Lowest energy at 5/2 flux quanta per cell in a hexagonal lattice with plane group p6

A spinless charge in the infinite plane has H = (−i∇ − A)² + V, with

V = 0.1 C₁ − 0.05 C₂ − 0.05 C₃
C₁ = cos x + cos y + cos(x − y)
C₂ = cos 2x + cos 2y + cos(2x − 2y)
C₃ = cos(3x − y) + cos(2x − 3y) + cos(x + 2y)

The coordinates are the phases bᵢ·r of the cell's reciprocal basis, so ∇² = ∂x² + ∂x∂y + ∂y², with energies in units of ħ²b₁²/2m. Reciprocal vectors G = (h, j) have integer entries, and |G|² = h² + hj + j². Lengths are in units of 1/b₁. The field B = curl A is uniform, and B times the cell's area is 2π × 5/2. Bound the bottom E₀ of the spectrum.

Bounds are rounded outwards (lower ones down, upper ones up) unless marked ≈, and the factors exp(−X/2) and √(1 − exp(−X)) below are rounded up. Percentages come from the printed numbers.

The cell's area is 4π²/√0.75, so B ≈ 0.344581, and without V the Landau levels are (2n + 1)B. Term by term V ≥ −(0.1×3 + 0.05×3 + 0.05×3) = −0.6, and subdividing the cell proves V ≥ v = −0.23. Hence E₀ ≥ B + v ≥ 0.1145. By the diamagnetic inequality, E₀ is also at least its value with no field, which plane waves put above −0.0153. To mix the two, let K = (−i∇ − A)² ≥ B and write H = 0.9K + (0.1K + V). The bracket is at least the bottom of −0.1∇² + V, which plane waves put above −0.0774. So E₀ ≥ 0.9B − 0.0774 ≥ 0.2327, better than either.

Let P project on the lowest Landau level. It turns a wave exp(iG·r) into exp(−X/2) times a unitary, with X = |G|²/2B. These are the waves of V and V²:

wave | G² | sum of coefficients' sizes ≤ | X | exp(−X/2) ≤
C₁ | 1 | 3 | 1.451 | 0.485
C₂ | 4 | 3 | 5.804 | 0.055
C₃ | 7 | 3 | 10.2 | 0.007
C₄ = cos(2x − y) + cos(x − 2y) + cos(x + y) | 3 | 3 | 4.35 | 0.114
C₅ = cos(3x − 2y) + cos(2x + y) + cos(x − 3y) | 7 | 3 | 10.2 | 0.007
C₆ = cos 3x + cos 3y + cos(3x − 3y) | 9 | 3 | 13.1 | 0.002
C₇ = cos(4x − 2y) + cos(2x − 4y) + cos(2x + 2y) | 12 | 3 | 17.4 | 0.001
C₈ = cos(4x − y) + cos(3x − 4y) + cos(x + 3y) | 13 | 3 | 18.9 | 0.001
C₉ = cos(4x − 3y) + cos(3x + y) + cos(x − 4y) | 13 | 3 | 18.9 | 0.001
C₁₀ = cos 4x + cos 4y + cos(4x − 4y) | 16 | 3 | 23.2 | 0.001
C₁₁ = cos(5x − 3y) + cos(3x + 2y) + cos(2x − 5y) | 19 | 3 | 27.6 | 0.001
C₁₂ = cos(5x − y) + cos(4x − 5y) + cos(x + 4y) | 21 | 3 | 30.5 | 0.001
C₁₃ = cos(5x − 4y) + cos(4x + y) + cos(x − 5y) | 21 | 3 | 30.5 | 0.001
C₁₄ = cos(6x − 2y) + cos(4x − 6y) + cos(2x + 4y) | 28 | 3 | 40.6 | 0.001

So ‖PVP‖ ≤ 0.3×0.485 + 0.15×0.055 + 0.15×0.007 = 0.1548. Each wave leaks out of the level with amplitude √(1 − exp(−X)), so the squared coupling to higher levels is at most (0.3×0.876 + 0.15×0.999 + 0.15×1)² ≤ 0.3166. It's also at most ‖PV²P‖, and
V² = 0.0225 + 0.0075 C₁ + 0.0025 C₂ − 0.0025 C₃ − 0.0025 C₄ − 0.01 C₅ − 0.0075 C₆ − 0.0025 C₇ − 0.005 C₈ + 0.0025 C₉ + 0.00125 C₁₀ + 0.0025 C₁₁ + 0.0025 C₁₂ + 0.0025 C₁₃ + 0.00125 C₁₄
makes that at most 0.0225 + 0.0225×0.485 + 0.0075×0.055 + 0.0075×0.007 + 0.0075×0.114 + 0.03×0.007 + 0.0225×0.002 + 0.0075×0.001 + 0.015×0.001 + 0.0075×0.001 + 0.00375×0.001 + 0.0075×0.001 + 0.0075×0.001 + 0.0075×0.001 + 0.00375×0.001 ≤ 0.0351. The two blocks of H are at least B − 0.1548 ≥ 0.18978 and 3B + v ≥ 0.80374. The 2×2 matrix with that diagonal and squared coupling 0.0351 gives E₀ ≥ 0.1371, which is no improvement. From above, the level's Gaussian state damps each wave by exp(−X). Centred at (2/3, 4/3)π, where C₁ ≈ −1.50, C₂ ≈ −1.50 and C₃ ≈ −1.50, it gives E₀ ≤ 0.3097.

The unitaries for (1, 0) and (0, 1) commute up to exp(±2πi × 2/5), so they reduce to 5×5 clock and shift matrices, times phases exp(iθ₁) and exp(iθ₂). Now let P keep N levels. At each θ, Ritz's method gives an upper bound. Any E < (2N + 1)B + v is a lower one if no eigenvalue falls below it on subtracting [PV²P − (PVP)²]/[(2N + 1)B + v − E] (Schur). The best state's energy is stationary in θ, so a grid of half-spacing δ misses it by at most ½Σ|V(G)|(|h| + |j|)²δ² ≈ 2.15δ², an allowance that the lower bounds include.

N | (2N + 1)B + v | E₀ ≥ | E₀ ≤ | width/(B − E₀) | allowance for θ | time
1 | 0.80 | 0.2483 | 0.2692 | 27% | 0.00029 | 2.4 s
2 | 1.49 | 0.2596 | 0.2690 | 12% | 0.00029 | 2.8 s
4 | 2.87 | 0.2642 | 0.2681 | 4.9% | 0.00029 | 2.9 s
8 | 5.63 | 0.26529 | 0.26611 | 1.0% | 0.00029 | 7.0 s
20 | 13.90 | 0.26544 | 0.26574 | 0.38% | 0.00029 | 26 s

So 0.26544 ≤ E₀ ≤ 0.26574, and the lattice lowers the energy by between 0.07884 and 0.07915. The table's percentages take B − E₀ as 0.07884. The lowest level's upper bound alone finds 96% of the proved 0.07884. At other fields:

flux quanta | B | E₀ | B − E₀
0 | 0 | [−0.0153, −0.0152] | [0.0152, 0.0153]
2 | 0.27566 | [0.1980, 0.1983] | [0.0773, 0.0777]
5/2 | 0.344581 | [0.26544, 0.26574] | [0.07884, 0.07915]
6 | 0.82699 | [0.7235, 0.7238] | [0.1031, 0.1035]